The 2⁺ sectors of a biexciton of mass ratio 25

Two holes (1, 2) of charge +1 and mass 25 and two electrons (3, 4) of charge −1 and mass 1 move in continuous three-dimensional space, with H = Σ pᵢ²/2mᵢ + Σᵢ<ⱼ qᵢqⱼ/rᵢⱼ, ħ = 1 and zero total momentum. The orbital function has L = 2 and even parity. A sector is named by its signs under exchange of the holes and of the electrons, +1 for a spin singlet and −1 for a triplet. Where does each sector's continuum start, and can levels be proved to lie below it?

Bounds are rounded outwards (lower ones down, upper ones up). Binding energies and percentages come from the printed trial energies and the exact thresholds, and are rounded down.

A trial energy proves binding if it's below the lowest breakup that the sector's symmetry allows. An exciton has the reduced mass 25/26, levels at (−25/52)/n², and ⟨r⟩ = 1.56 in 1s. Two 1s excitons need a relative angular momentum ℓ = 2. Exchanging both the holes and the electrons swaps them, so the product of the signs must be (−1)^ℓ = +1. Excitons in different states can be combined with any signs. A verified local energy (Barta) puts the trion with two holes above −0.5455 and that with two electrons above −0.5089, which is higher than any threshold below.

The trial functions are sums of 1, 4, 12, 35, 100 and 300 correlated Gaussians times a traceless symmetric product of two vectors, projected on each sector, optimized under a growing cap on their widths and evaluated in ball arithmetic. A last basis of 450 is optimized for four levels. Mean distances are uncertified.

Sector (+1, +1): the signs' product is +1, and the threshold is 1s + 1s, at (−25/52)(1 + 1) = −25/26 ≈ −0.96154.
Upper bounds: −0.89574, −0.97519, −0.99075, −0.99264, −0.99277, −0.99278 (65 s).
Four Ritz values: −0.99278, −0.96149, −0.96141, −0.96126.
At least one level is bound, by at least 0.0312. The lowest trial energy is 3.24% below the threshold. Its lowest trial state has ⟨r⟩ = 2.46 (hole–hole), 2.12 (hole–electron) and 2.95 (electron–electron).

Sector (+1, −1): the signs' product is −1, and the threshold is 1s + 2s, at (−25/52)(1 + 1/4) = −125/208 ≈ −0.60096.
Upper bounds: −0.55529, −0.61678, −0.62509, −0.62715, −0.62792, −0.62793 (44 s).
Four Ritz values: −0.62792, −0.60099, −0.60091, −0.60089.
A first search drifted to separate excitons, so here the bases of under 50 terms were optimized for 8% weaker repulsions. At least two levels are bound, by at least 0.0269 and 2.84×10⁻⁵. The lowest trial energy is 4.48% below the threshold. Its lowest trial state has ⟨r⟩ = 3.10 (hole–hole), 4.47 (hole–electron) and 7.04 (electron–electron).

Sector (−1, +1): the signs' product is −1, and the threshold is 1s + 2s, at (−25/52)(1 + 1/4) = −125/208 ≈ −0.60096.
Upper bounds: −0.57879, −0.65481, −0.67493, −0.67932, −0.67973, −0.67975 (66 s).
Four Ritz values: −0.67973, −0.64920, −0.62628, −0.61175.
At least four levels are bound, by at least 0.0787, 0.0482, 0.0253 and 0.0107. The lowest trial energy is 13.1% below the threshold. Its lowest trial state has ⟨r⟩ = 3.76 (hole–hole), 3.39 (hole–electron) and 3.97 (electron–electron).

Sector (−1, −1): the signs' product is +1, and the threshold is 1s + 1s, at (−25/52)(1 + 1) = −25/26 ≈ −0.96154.
Upper bounds: −0.86706, −0.95486, −0.96045, −0.96126, −0.96148, −0.96151 (30 s).
Four Ritz values: −0.96152, −0.96150, −0.96146, −0.96139.
The best, −0.96152, isn't below the threshold, which neither proves nor excludes binding.

The trial energies for (+1, −1) and (−1, +1) lie above two 1s excitons, at −25/26, and would prove nothing without the symmetry argument.